(A + E)⊗e pseudo-Jahn–Teller model: bounds on ⟨σz⟩

A level |s⟩ (σz = −1) and two degenerate levels |i⟩ (σz = +1) are mixed by two degenerate vibrations aᵢ. Their number of quanta, N = Σaᵢ†aᵢ, has no cut-off, and in units of one quantum
H = N + σz + 0.8Σᵢ(|s⟩⟨i| + |i⟩⟨s|)(aᵢ + aᵢ†).
Enclose ⟨σz⟩ in the lowest of the states that H connects to |s⟩ with no quanta.

Bounds are rounded outwards (lower ones down, upper ones up), and pivots are rounded down. Widths come from the printed numbers.

Rotations and reflections leave one state for each N: (Σaᵢ†²)ʲ on the starting state for N = 2j, and Σaᵢ†|i⟩⟨s| on that for N = 2j+1. Raising an |s⟩ state gives Σaᵢaᵢ† = N + 2 as the squared norm, and lowering it gives N. In this chain d(n) = ⟨n|H|n⟩ and β(n) = ⟨n−1|H|n⟩², counting sites from 0.
d(2j) = 2j − 1, β(2j) = 0.64(2j).
d(2j+1) = (2j+1) + 1 = 2j + 2, β(2j+1) = 0.64(2j+2).
Thus d = −1, 2, 1, 4, 3, 6, 5, 8, … and β = 0, 1.28, 1.28, 2.56, 2.56, 3.84, 3.84, 5.12, ….

The lowest state is a trial state for H + εσz, whose lowest level therefore obeys E(ε) ≤ E(0) + ε⟨σz⟩. So E(0) is needed from above, and E(±ε) from below. The state ψ = (100, −40, 24, −8, 3, −1) has Σψ² = 12250 and Σdψ² = −10000 + 3200 + 576 + 256 + 27 + 6 = −5935, and the links subtract 2(4000√1.28 + 960√1.28 + 192√2.56 + 24√2.56 + 3√3.84) ≥ 11926.1, so ⟨H⟩ ≤ (−5935 − 11926.1)/12250 ≤ −1.458. Its own value of σz, (−10000 + 1600 − 576 + 64 − 9 + 1)/12250 ≈ −0.728, is no bound.

For ε = 0.05, d(2j) = 2j − 1.05 and d(2j+1) = 2j + 2.05. For any weight q > 0, a link can lower the energy by at most qψ(n)² + (β/q)ψ(n−1)², by a completed square. So H ≥ diag R, with R(n) = d(n) − q(n) − β(n+1)/q(n+1) and q(0) = 0. The weights q(2j) = 0.8(2j) and q(2j+1) = 0.8(2j+2) give
R(2j) = 2j − 1.05 − 0.8(2j) − 0.8 = 0.4j − 1.85,
R(2j+1) = 2j + 2.05 − 0.8(2j+2) − 0.8 = 0.4j − 0.35.
Beyond site 5, R(n) ≥ R(6) = −0.65 ≥ x = −1.4949, so there the pivots of H − x, eliminated inwards by p(n) = d(n) − x − β(n+1)/p(n+1), are at least q(n). From q(6) = 4.8, rounding down:
p(5): 7.5449 − 3.84/4.8 → 6.7449
p(4): 4.4449 − 3.84/6.7449 → 3.8755
p(3): 5.5449 − 2.56/3.8755 → 4.8843
p(2): 2.4449 − 2.56/4.8843 → 1.9207
p(1): 3.5449 − 1.28/1.9207 → 2.8784
p(0): 0.4449 − 1.28/2.8784 → 0.0002
All are positive, so E(0.05) ≥ −1.4949.

For ε = −0.05, d(2j) = 2j − 0.95 and d(2j+1) = 2j + 1.95. The same q gives R(2j) = 0.4j − 1.75 and R(2j+1) = 0.4j − 0.45. Beyond site 5, R(n) ≥ R(6) = −0.55 ≥ x = −1.4226, and from q(6) = 4.8:
p(5): 7.3726 − 3.84/4.8 → 6.5726
p(4): 4.4726 − 3.84/6.5726 → 3.8883
p(3): 5.3726 − 2.56/3.8883 → 4.7142
p(2): 2.4726 − 2.56/4.7142 → 1.9295
p(1): 3.3726 − 1.28/1.9295 → 2.7092
p(0): 0.4726 − 1.28/2.7092 → 0.0001
So E(−0.05) ≥ −1.4226.

Hence ⟨σz⟩ ≥ (−1.4949 + 1.458)/0.05 = −0.738 and ⟨σz⟩ ≤ (−1.458 + 1.4226)/0.05 = −0.708. With more digits in the energies:
last site kept | ε | lower | upper | width/range of σz
2 | ±0.1 | −1.08 | −0.37 | 0.36
2 | ±0.01 | −4.08 | 2.64 | 3.4
2 | ±0.001 | −34.3 | 32.9 | 34
5 | ±0.1 | −0.737 | −0.707 | 0.015
5 | ±0.01 | −0.730 | −0.715 | 0.0075
5 | ±0.001 | −0.78 | −0.66 | 0.060
10 | ±0.1 | −0.736 | −0.707 | 0.015
10 | ±0.01 | −0.7239 | −0.7210 | 0.0015
10 | ±0.001 | −0.72261 | −0.72232 | 1.5e-4

The curvature −E″(0) ≈ 0.28 adds about 0.28|ε| to the width at small ε, while errors in the energies are divided by |ε|. From the row with last site 10 and ε = ±0.001, −0.72261 ≤ ⟨σz⟩ ≤ −0.72232.